Effective mass along ∇x from the ground state's density, in a centred rectangular lattice with plane group c2mm

In the infinite continuum, H = −∇² + (∇²√ρ)/√ρ has ground state √ρ, where

ρ = 1 − 0.6 C₁ + 0.4 C₂
C₁ = cos x cos y
C₂ = cos 3x cos y

The coordinates are the phases of the reciprocal basis vectors, in which ∇² = ∂x² + 2∂y². For small k along ∇x the lowest band is φ|k|². Bound φ = m/m*, which is also a mean-field condensate's superfluid fraction at this density.

Bounds are rounded outwards (lower ones down, upper ones up). Percentages come from the printed numbers.

For periodic u, the state √ρ exp(iκ(x + u)) has energy κ²J, where J = ⟨ρ|∇(x + u)|²⟩ is a mean over the cell. The best u is exact to order κ², so φ = min J. Subdividing the cell proves 0.26 ≤ ρ ≤ 1.74, so φ ≥ 0.26. By Cauchy–Schwarz, any conserved current also gives a lower bound. A uniform one gives φ ≥ 1/⟨1/ρ⟩ ≥ 0.83, and straight streamlines (Leggett) the mean of each line's harmonic mean, φ ≥ 0.85. At fixed x, ρ averages to 1, so no u(x) improves on φ ≤ 1.

Any u has a residual r = ∇·ρ∇(x + u), and correcting it would lower J by exactly ⟨r (−∇·ρ∇)⁻¹ r⟩. Replacing ρ there by its extremes puts the minimum between J − R/0.26 and J − R/1.74, where R = ⟨r (−∇²)⁻¹ r⟩. These eight waves are needed, with −∇²f = tf:

wave | t | mean square
f₁ = sin x cos y | 3 | 1/4
f₂ = sin 3x cos y | 11 | 1/4
f₃ = sin 2x | 4 | 1/2
f₄ = sin 2x cos 2y | 12 | 1/4
f₅ = sin 4x | 16 | 1/2
f₆ = sin 4x cos 2y | 24 | 1/4
f₇ = sin 6x | 36 | 1/2
f₈ = sin 6x cos 2y | 44 | 1/4

∇x·∇C₁ = −f₁ and ∇x·∇C₂ = −3 f₂. So u = 0 has r = 0.6 f₁ − 1.2 f₂ and R = 0.6²×(1/4)/3 + 1.2²×(1/4)/11 ≈ 0.06273, giving 0.758 ≤ φ ≤ 0.964, which gains nothing from below. Next vary u in f₁ and f₂.

−∇·(C₁∇f₁) = (1/2) f₃ + (3/2) f₄
−∇·(C₂∇f₁) = (1/2) f₃ − (1/2) f₄ + f₅ + 2 f₆
−∇·(C₁∇f₂) = (3/2) f₃ + (5/2) f₄ + 3 f₅ + 4 f₆
−∇·(C₂∇f₂) = (9/2) f₇ + (11/2) f₈

With coefficients c₁ and c₂, J = 1 − 0.3 c₁ + 0.6 c₂ + 0.75 c₁² + 2.75 c₂². Near its minimum, u = 0.2 f₁ − 0.11 f₂ has J ≈ 0.9373 and
r = 0.01 f₂ − 0.079 f₃ + 0.055 f₄ − 0.278 f₅ − 0.424 f₆ + 0.198 f₇ + 0.242 f₈.
Then R ≈ 0.00601 (its largest parts being 40% from f₅, 31% from f₆ and 13% from f₃), so 0.914 ≤ φ ≤ 0.934. The best u has the symmetry of ∇x·∇ρ, and all such waves up to a cutoff give:

symmetrized waves in u | J ≤ | φ ≥ | φ ≤ | width/(1 − φ) | time
3 with t ≤ 11 | 0.937 | 0.915 | 0.934 | 27% | 5 ms
7 with t ≤ 24 | 0.9317 | 0.9257 | 0.9308 | 7.2% | 1 ms
16 with t ≤ 51 | 0.92992 | 0.92914 | 0.92981 | 0.95% | 0.9 ms
36 with t ≤ 131 | 0.929656 | 0.929620 | 0.929650 | 0.043% | 1 ms
80 with t ≤ 283 | 0.92964065 | 0.92963971 | 0.92964051 | 0.0011% | 6 ms

So 1.07568462 ≤ m*/m ≤ 1.07568555. Second order in ρ − 1 gives 1 − 0.06273, which is provably too high, by about 11% of 1 − φ. Along ∇y, φ lies in [0.9280, 0.9281], so that direction is heavier.

Changing the modulation gives:

ρ | second order | certified φ
1 − 0.3 C₁ + 0.2 C₂ | 0.9843 | [0.9839, 0.9840]
1 + 0.4 C₂ | 0.9673 | [0.9663, 0.9664]
1 − 0.6 C₁ | 0.9700 | [0.9687, 0.9688]